Extinction rate of an epidemic with temporary immunity

Each site of an infinite chain is empty (0) or holds a particle (infected, I, or recovered and immune, R). Strings of adjacent sites change as follows:
I → R at rate 1
R → 0 at rate 1
I0 → II and 0I → II at rate 0.5 each
Bound the gap α above the empty state: the supremum of the rates at which the mean particle number decays exponentially from every finite start.

Bounds are rounded outwards (lower ones down, upper ones up). The percentage width comes from the printed bounds.

Let [w] count the occurrences of a pattern w, with * for any site, and let a prime denote the expected rate of change. Empty sites can be eliminated, as in [I0] = [I] − [II] − [IR]. Then
[I]′ = −[II] − 0.5[IR] − 0.5[RI]
[R]′ = [I] − [R]
[II]′ = [I] − 3[II] − 0.5[IR] − 0.5[RI] + [I*I] − [III] − [IRI]
[IR]′ = [II] − 2[IR] + 0.5[I*R] − 0.5[IIR] − 0.5[IRR]
[RI]′ = [II] − 2[RI] + 0.5[R*I] − 0.5[RII] − 0.5[RRI]

Lower bounds. These equations need not close. It is enough to find a combination F, at least a multiple of the particle number, with F′ ≤ −γF in every finite configuration; then α ≥ γ.
- F = 100[I] + [R] has F′ = [I] − [R] − 100[II] − 50[IR] − 50[RI]. On the configurations I, R, II, IR, RI, RR, −F′/F is −0.01, 1.00, 0.49, 0.50, 0.50, 1.00. In general −F′ + 0.01F = 1.01[R] + 100[II] + 50[IR] + 50[RI] ≥ 0, which does not show decay.
- F = 100[I] + [R] − 53[II] − 16[IR] − 16[RI] = 47[I] + [R] + 16[0I] + 37[I0] + 21[IR] has F′ = −52[I] − [R] + 27[II] + 8.5[IR] + 8.5[RI] − 53[I*I] − 8[I*R] + 53[III] + 8[IIR] + 53[IRI] + 8[IRR] − 8[R*I] + 8[RII] + 8[RRI]. On the configurations I, R, II, IR, RI, RR, −F′/F is 0.52, 1.00, 0.52, 0.52, 0.52, 1.00. In general −F′ − 0.52F = 0.12[R] + 0.18[0R] + 0.56[II] + 0.18[R0] + 0.36[RR] + 53[I0I] + 8[I0R] + 8[R0I] ≥ 0, so α ≥ 0.52.

Upper bounds. Ending the process once its particles span more than 2 sites only speeds the decay. The shapes I, R, II, IR, RI, RR then have the generator G = [[−2,1,1,0,0,0], [0,−1,0,0,0,0], [0,0,−3,1,1,0], [1,0,0,−2.5,0,1], [1,0,0,0,−2.5,1], [0,2,0,0,0,−2]]. The vector f = (4, 1, 3, 3, 3, 1) has −Gf = (4, 1, 3, 2.5, 2.5, 0) ≤ 1.00f, so α ≤ 1.00. Widths 1, 2, 3, 5, 7 with f optimized give 1.00, 1.00, 0.825, 0.615, 0.568 (the last in 2 s).

An F with F′ ≥ −γF likewise gives α ≤ γ. Linear programs over the patterns up to each length, verified in integers, give:
length | α ≥ | α ≤ | seconds
1 | fails (≈ −0.0010) | 1.00 | 0.2
2 | 0.533 | 0.741 | 0.2
3 | 0.548 | 0.637 | 0.3
4 | 0.550 | 0.593 | 0.6
5 | 0.550 | 0.572 | 5

So 0.550 ≤ α ≤ 0.568, a width of 3.2% of the upper bound. Of the lengths tried, 2 is the first to prove exponential extinction.